Weighted Anderson clusters for a spin-½ Heisenberg strip with five sites, one square and three pentagons per cell

Each cell n ∈ ℤ has spins aₙ, bₙ, cₙ, dₙ and fₙ of length ½ (ħ = 1), and

H = Σₙ [aₙ·bₙ + aₙ·cₙ + bₙ·fₙ + cₙ·dₙ + cₙ·aₙ₊₁ + dₙ·fₙ + dₙ·bₙ₊₁ + fₙ·cₙ₊₁].

Bound the ground-state energy per cell, e, by sharing each coupling among its copies in a finite cluster, equally and then optimally.

Gaps come from the printed, rounded bounds.

If the translates of K add up to H, then e is at least K's lowest level. All bounds are verified and rounded outwards. On the consecutive sites b₁, c₁, d₁, f₁, a₂, b₂, c₂ (written b₁…c₂), equal shares give

K = a₂·b₂ + a₂·c₂ + b₁·f₁ + c₁·d₁ + c₁·a₂ + d₁·f₁ + d₁·b₂ + f₁·c₂.

The sectors of K begin at −3.1571 for total spin ½ (14 multiplets), −2.269 for 3/2 (14), −0.407 for 5/2 (6) and 2 for 7/2 (1). So e ≥ −3.158.

On c₁…f₂, equal shares give

K = a₂·b₂ + a₂·c₂ + b₂·f₂ + (1/2) (c₁·d₁ + c₂·d₂ + d₁·f₁ + d₂·f₂) + c₁·a₂ + d₁·b₂ + f₁·c₂.

The sectors of K begin at −3.164 for total spin 0 (14 multiplets), −2.804 for 1 (28), −1.923 for 2 (20), −0.391 for 3 (7) and 2 for 4 (1). So e ≥ −3.164.

The lowest multiplet has ⟨c₁·d₁⟩ = −0.28 and ⟨c₂·d₂⟩ = −0.21; ⟨d₁·f₁⟩ = −0.12 and ⟨d₂·f₂⟩ = −0.59. To first order, moving part of a positive coupling to a copy with a higher mean raises the level, though the joint optimum need not follow this for every copy. Optimizing and rounding gives

K = a₂·b₂ + a₂·c₂ + b₂·f₂ + 0.9 c₁·d₁ + 0.1 c₂·d₂ + c₁·a₂ + d₁·f₁ + d₁·b₂ + f₁·c₂.

The sectors of K begin at −3.0121 for total spin 0, −2.996 for 1, −2.122 for 2, −0.483 for 3 and 2 for 4. So e ≥ −3.013.

Matrix-product states of bond dimension χ give e ≤ −2.154 (χ = 2), −2.440 (χ = 4), −2.599 (χ = 8), −2.630 (χ = 16), −2.635 (χ = 32) and −2.636 (χ = 48). For 12 of the 30 clusters tried, picked by their results, the table has the lower bound with equal shares, that level's total spin, and the bound with optimized shares. A gap is the distance to −2.636 as a fraction of |e| ≈ 2.636.

cluster | spins | states | equal shares | total spin | gap | optimized | gap | time
b₁…c₂ | 7 | 128 | −3.158 | ½ | 20% | −3.158 | 20% | 0.01 s
d₁…a₃ | 8 | 256 | −2.843 | 1 | 7.9% | −2.843 | 7.9% | 0.01 s
a₁…d₂ | 9 | 512 | −3.177 | ½ | 21% | −3.096 | 17% | 0.05 s
b₁…f₂ | 9 | 512 | −3.126 | ½ | 19% | −2.933 | 11% | 0.06 s
c₁…a₃ | 9 | 512 | −2.938 | ½ | 11% | −2.813 | 6.7% | 0.04 s
d₁…b₃ | 9 | 512 | −3.057 | ½ | 16% | −2.825 | 7.2% | 0.04 s
f₁…c₃ | 9 | 512 | −3.013 | ½ | 14% | −3.000 | 14% | 0.04 s
d₁…c₃ | 10 | 1024 | −3.057 | 0 | 16% | −2.799 | 6.2% | 0.1 s
c₁…c₃ | 11 | 2048 | −2.904 | ½ | 10% | −2.751 | 4.4% | 0.6 s
d₁…f₃ | 12 | 4096 | −2.923 | 0 | 11% | −2.741 | 4.0% | 0.2 s
d₁…a₄ | 13 | 8192 | −2.789 | ½ | 5.8% | −2.700 | 2.4% | 0.4 s
c₁…a₄ | 14 | 16384 | −2.789 | 0 | 5.8% | −2.698 | 2.4% | 1 s

So −2.698 ≤ e ≤ −2.636. The lower bound comes from the row c₁…a₄, whose shares are listed below. Optimized, c₁…c₃ already beats the −2.789 of 13 spins with equal shares. The cluster a₁…d₂, which cuts c₀·a₁, d₀·b₁, f₀·c₁ on the left and b₂·f₂, c₂·a₃, d₂·f₂, d₂·b₃ on the right, leaves an optimized gap of 0.460, which is 2.6 times the 0.177 of c₁…a₃, which cuts a₁·c₁, b₁·f₁, f₀·c₁ on the left and a₃·b₃, a₃·c₃, d₂·b₃, f₂·c₃ on the right.

On c₁…a₄, the rounded shares below, listed from left to right, prove e ≥ −2.698. At the optimum, some state of the lowest level gives all copies of a term one mean. The means are uncertified.

term | copies' means at equal shares | new shares | common mean at the optimum | trial state
aₙ·bₙ | −0.38, −0.49 | 0.4, 0.6 | −0.397 | −0.410
aₙ·cₙ | −0.13, −0.06 | 0.42, 0.58 | −0.121 | −0.085
bₙ·fₙ | −0.33, −0.26 | 0.61, 0.39 | −0.343 | −0.312
cₙ·dₙ | −0.35, −0.32, −0.18 | 0.05, 0.72, 0.23 | −0.319 | −0.337
cₙ·aₙ₊₁ | −0.54, −0.38, −0.55 | 0.03, 0.71, 0.26 | −0.472 | −0.472
dₙ·fₙ | −0.32, −0.32, −0.63 | 0.13, 0.8, 0.07 | −0.372 | −0.357
dₙ·bₙ₊₁ | −0.42, −0.37 | 0.36, 0.64 | −0.379 | −0.389
fₙ·cₙ₊₁ | −0.40, −0.35 | 0.43, 0.57 | −0.294 | −0.273

Periodic rings have the uncertified energies per cell −2.7927 for 2 cells (below [−2.698, −2.636]) and −2.5780 for 3 (above).

With coupling J on fₙ·cₙ₊₁, the cluster c₁…f₂ has these rounded best shares. The upper bounds use χ ≤ 16.

J | equal-share bound | shares of cₙ·dₙ | dₙ·fₙ | e ≥ | e ≤
0.25 | −2.763 | 0.78, 0.22 | 0.58, 0.42 | −2.678 | −2.502
0.5 | −2.861 | 0.9, 0.1 | 0.8, 0.2 | −2.757 | −2.528
1.5 | −3.509 | 0.75, 0.25 | 1, 0 | −3.330 | −2.799
2 | −3.867 | 0.5, 0.5 | 1.25, −0.25 | −3.654 | −3.028